A donor in a square quantum well in a strong magnetic field

A unit charge sits at the origin, and the electron is kept to 0 < z < 4 by hard walls, with no image forces. In effective atomic units the nonrelativistic electron has H = ½(p + A)² − 25 − 1/r, with A = 25(−y, x, 0), so B = 50, and the lowest Landau level is at 0. In the 3D continuum, enclose E, the second level with L_z = −1.

Bounds, including those on constants and percentages, are rounded outwards (lower ones down, upper ones up), as are the least and greatest depths. Gaps and percentages come from the printed numbers.

Since 1/r ≤ 1/z, one-dimensional hydrogen gives E ≥ −1/8. Binding is measured from the empty well's second level, (1/8)π² ≈ 1.233701.

The Landau level n costs 50n. Let Vₙ(z) be the attraction's element between levels 0 and n. A unit charge at the origin has V₀ = 5·[(1 − 2ζ²)g + 2ζ]/2, with ζ = 5·|z| and g = √π exp(ζ²) erfc ζ. That peaks at ½√(25π) ≤ 4.44, where (Vₙ/V₀)² = 1/8, 3/64 and 25/1024 for n = 1, 2, 3, and falls as 1/|z| − 0.04/|z|³. On n ≥ 1, a computed matrix norm gives 1/r ≤ 0.73n√B, so the attraction and E use at most 0.73/√50 + 1.2338/50 ≤ 0.13 of those levels' cost. Completing the square on them puts E between the second levels of the 1D wells V₀ and
  W = V₀ + Y/0.87,  Y = Σ Vₙχₙ over all n ≥ 1.
Freezing z gives χₙ = Vₙ/(50n), and Schur's test allows the smoothed χₙ = (50n + ½p_z²)⁻¹Vₙ, taken on the whole line. The table's Y is summed from unrounded Vₙ.
z | axial attraction | V₀ | V₁ | V₂ | frozen Y | smoothed Y
0 | ∞ | 4.43 | 1.57 | 0.96 | 0.066 | 0.048
0.075 | 13.3 | 4.06 | 1.23 | 0.66 | 0.037 | 0.032
0.15 | 6.67 | 3.47 | 0.819 | 0.36 | 0.015 | 0.015
0.3 | 3.33 | 2.51 | 0.351 | 0.10 | 0.0026 | 0.0032
0.6 | 1.67 | 1.52 | 0.0880 | 0.012 | 1.6e-4 | 2.0e-4
1.5 | 0.667 | 0.655 | 0.00776 | 2.3e-4 | 1.2e-6 | 1.3e-6

The nodes of u″ = −q²u, q² = 2(depth + ε), count the levels below ε. Take ε = 0.441 with the frozen W's greatest depth in each step, and ε = 0.571 with V₀'s least. Start from u(0) = 0, and carry q and u′/u unrounded.
z | greatest | q | final u′/u | least | q | final u′/u
0 to 0.21 | 4.51 | 3.15 | 4.05 | 3.03 | 2.68 | 4.25
0.21 to 0.31 | 3.05 | 2.64 | 2.36 | 2.46 | 2.46 | 2.53
0.31 to 0.4 | 2.47 | 2.41 | 1.50 | 2.07 | 2.30 | 1.66
0.4 to 0.49 | 2.09 | 2.25 | 0.914 | 1.78 | 2.17 | 1.07
0.49 to 0.58 | 1.79 | 2.11 | 0.468 | 1.55 | 2.06 | 0.625
0.58 to 0.69 | 1.57 | 2.01 | 0.0174 | 1.34 | 1.95 | 0.185
0.69 to 0.79 | 1.35 | 1.89 | −0.344 | 1.19 | 1.88 | −0.168
0.79 to 0.9 | 1.2 | 1.81 | −0.739 | 1.05 | 1.80 | −0.539
0.9 to 1.1 | 1.07 | 1.74 | −1.62 | 0.88 | 1.70 | −1.29
1.1 to 1.4 | 0.884 | 1.63 | −5.26 | 0.698 | 1.59 | −3.63
1.4 to 2.1 | 0.701 | 1.51 | 1.53 (after a node) | 0.47 | 1.44 | 1.97 (after a node)
2.1 to 2.5 | 0.473 | 1.35 | 0.429 | 0.396 | 1.39 | 0.588
2.5 to 2.8 | 0.398 | 1.30 | −0.0891 | 0.354 | 1.36 | −2.22e-4
2.8 to 3.2 | 0.356 | 1.26 | −0.819 | 0.31 | 1.33 | −0.780
3.2 to 4 | 0.312 | 1.23 | −2390 | 0.249 | 1.28 | 2020 (after a node)
With 1 and 2 nodes, 0.441 ≤ E ≤ 0.571.

With fine steps, and χ₁ to χ_N smoothed and used in the trial f(z)(|0⟩ + Σχₙ|n⟩):
N | lower | upper | gap/binding | seconds
0 | 0.51204 | 0.51236 | 0.044% | 0.1
1 | 0.51201 | 0.51223 | 0.030% | 0.1
3 | 0.51201 | 0.51222 | 0.029% | 0.1
10 | 0.51201 | 0.51222 | 0.029% | 0.1
Relative gaps use the electron's binding energy at the best upper bound, 0.721481. The adiabatic approximation, which keeps V₀ alone, has its level between 0.51230 and 0.51236. So the fine steps account for a gap of at most 0.0084%, and that approximation misses between 0.011% and 0.045% of the binding. The binding energy is overstated 1.88 times by 1/r ≤ 1/z.

The adiabatic state has ⟨V₀⟩ ≈ 0.705, ⟨z⟩ ≈ 2.1 and √⟨z²⟩ ≈ 2.37 (uncertified), and rms distance from the axis √(4/50) ≈ 0.283.

Varying the lower wall's z at fixed width:
lower wall's z | lower | upper
0 | 0.51201 | 0.51222
−0.5 | 0.11675 | 0.11723
−1 | 0.03184 | 0.03224
−1.5 | 0.05212 | 0.05251
−2 | 0.07563 | 0.07602